Weighted clusters for a compass-type model on the lonsdaleite lattice, K = (1, 1)

Spins 1/2 with Pauli matrices σ = (X, Y, Z) sit on the infinite lonsdaleite lattice (hexagonal diamond). Its 3D cell has four sites (A1 to A4), and A4(−1,0,0) is A4 shifted by (−1,0,0) cells. Each cell's eight bonds form two symmetry classes:
class 1, K₁ = 1: x-bonds A1–A4, A1–A4(−1,0,0), A1–A4(0,1,0), A2–A3, A2–A3(−1,0,0), A2–A3(0,1,0) (making sheets)
class 2, K₂ = 1: y-bonds A1–A2, A3–A4(0,0,1) (making dimers)
H = Σ K σᵞᵢσᵞⱼ counts each bond once. Here γ is the bond's own axis. Bound the ground-state energy per site, e.

Bounds are rounded outwards (lower ones down, upper ones up). Gaps and percentages come from the printed numbers.

Let k₁, k₂ be the means of ⟨σᵞσᵞ⟩ over each class. Then e = 1.5 k₁ + 0.5 k₂. A site's half of its bonds splits by axis into anticommuting sums, with norms (1.5, 0.5) at A1. Their squares add, so e ≥ −√(1.5² + 0.5²) ≥ −1.5812.

Any state bounds e from above. These repeat a unit along the given cell vectors, perhaps with commuting or disjoint gates on top, so that interval arithmetic can evaluate them on the infinite lattice.
optimized unit | repeated by | e ≤
four unentangled spins | (1,0,0) (0,1,0) (0,0,1) | −1.5 + 10⁻⁶
four spins with 8 commuting gates exp(−iθSᶻSᶻ), one a bond, in local axes | (1,0,0) (0,1,0) (0,0,1) | −1.5416
one 16-site cluster | (2,2,0) (1,0,1) (1,0,−1) | −1.5259
one 16-site cluster joined by three 4-site and one 3-site gate | (1,2,0) (1,0,1) (1,0,−1) | −1.5416

For Anderson's cluster bound, spread one cell's total couplings, 6 for k₁ and 2 for k₂, over the matching terms in a cluster, to make an operator W. Averaged over its symmetry copies, ⟨W⟩ = 4e in the ground state, so e ≥ λ/4 for its lowest eigenvalue λ. The weights can be tuned, and other terms added with weights that cancel over equivalent places, since neither changes that average. These are six of 44 clusters tried with tuned weights, each the best trade-off of bound and simplicity in its size range, except IV, picked as a weaker contrast:
I, A1 with two of its four neighbours: A1, A4, A2
II, A1 with its four neighbours and two further sites: A1, A4, A2, A4(−1,0,0), A4(0,1,0), A3(−1,0,−1), A3(0,1,−1)
III, A1 with its four neighbours and three further sites: A1, A2, A4, A4(−1,0,0), A4(0,1,0), A3(0,0,−1), A3(−1,0,−1), A3(0,1,−1)
IV, a class-2 bond with its six neighbours: A1, A2, A3, A4, A3(−1,0,0), A3(0,1,0), A4(−1,0,0), A4(0,1,0)
V, A1 with its four neighbours and five further sites: A1, A2, A4, A4(−1,0,0), A4(0,1,0), A3(0,0,−1), A3(−1,0,−1), A3(0,1,−1), A2(0,0,−1), A1(0,0,−1)
VI, a class-1 hexagon with six of its twelve neighbours: A1, A4, A1(1,0,0), A4(1,1,0), A1(1,1,0), A4(0,1,0), A2, A2(1,0,0), A3(0,0,−1), A2(1,1,0), A3(0,1,−1), A3(1,1,−1)

The table has certified lower bounds on e, with the number of free weights in brackets. The gap is from a row's best bound to the best trial state's energy, relative to that energy's magnitude, 1.5416.
cluster | sites | bonds by class | equal weights | tuned weights | added pair terms | added four-site terms | gap | seconds
I | 3 | 1+1 | −1.5812 | none free | none free | not run | 2.6% | <0.1
II | 7 | 3+3 | −1.5641 | −1.5434 (2) | −1.5431 (21) | −1.5431 (150) | 0.097% | 0.9
III | 8 | 3+4 | −1.5535 | −1.5431 (1) | −1.5431 (9) | −1.5431 (39) | 0.097% | 0.6
IV | 8 | 6+1 | −1.5812 | none free | none free | none free | 2.6% | 0.3
V | 10 | 6+5 | −1.5438 | −1.5422 (1) | −1.5422 (6) | −1.5422 (12) | 0.039% | 0.6
VI | 12 | 6+6 | −1.5421 | none free | −1.5421 (3) | not run | 0.032% | 1
The 7 sites of II beat the 8 of IV by 0.0381.

Number the sites of II from 1 to 7. Each row's terms share its weight evenly.
for | terms | equal weight | mean in a ground state of that W | tuned weight
k₁ | 1–2 | 2 | −0.993 | 0.2
k₁ | 1–4, 1–5 | 4 | −0.941 | 5.8
k₂ | 1–3 | 2/3 | −0.119 | 1
k₂ | 4–6, 5–7 | 4/3 | −0.320 | 1
Equal weights let k₂ be −0.320 on 4–6 but −0.119 on the equivalent 1–3. Tuning gives these two terms the weights 0.50 and 1.0, and both means become −0.179 in a mixture of the tuned W's lowest states. With these rounded weights, interval Cholesky factorization proves W ≥ −6.1735, so e ≥ −1.5434.

The best lower bound is the table's entry for VI with equal weights, whose certificate isn't printed. So −1.5421 ≤ e ≤ −1.5416. Diagonalizing 16 sites with periods (2,0,0) (1,2,0) (0,0,1) gives an uncertified −1.5418.

Retuning cluster V, without added terms, at other values of K₂ gives these bounds, beside its uncertified means:
K₂ | e ≥ | k₁ | k₂
0.25 | −1.5027 | −1.00 | −0.04
0.5 | −1.5105 | −0.99 | −0.08
0.75 | −1.5236 | −0.98 | −0.13
1.25 | −1.5664 | −0.95 | −0.22
1.5 | −1.5967 | −0.93 | −0.27
2 | −1.6772 | −0.87 | −0.38
Used as a trial state at another K₂, the original ground state has energy e + (0.5 k₂)(K₂ − 1), which can't be below that row's bound. Since e ≤ −1.5416, K₂ = 1.25 gives k₂ ≥ (−1.5664 + 1.5416)/0.125 ≥ −0.199 and K₂ = 0.75 gives k₂ ≤ (−1.5236 + 1.5416)/(−0.125) ≤ −0.144.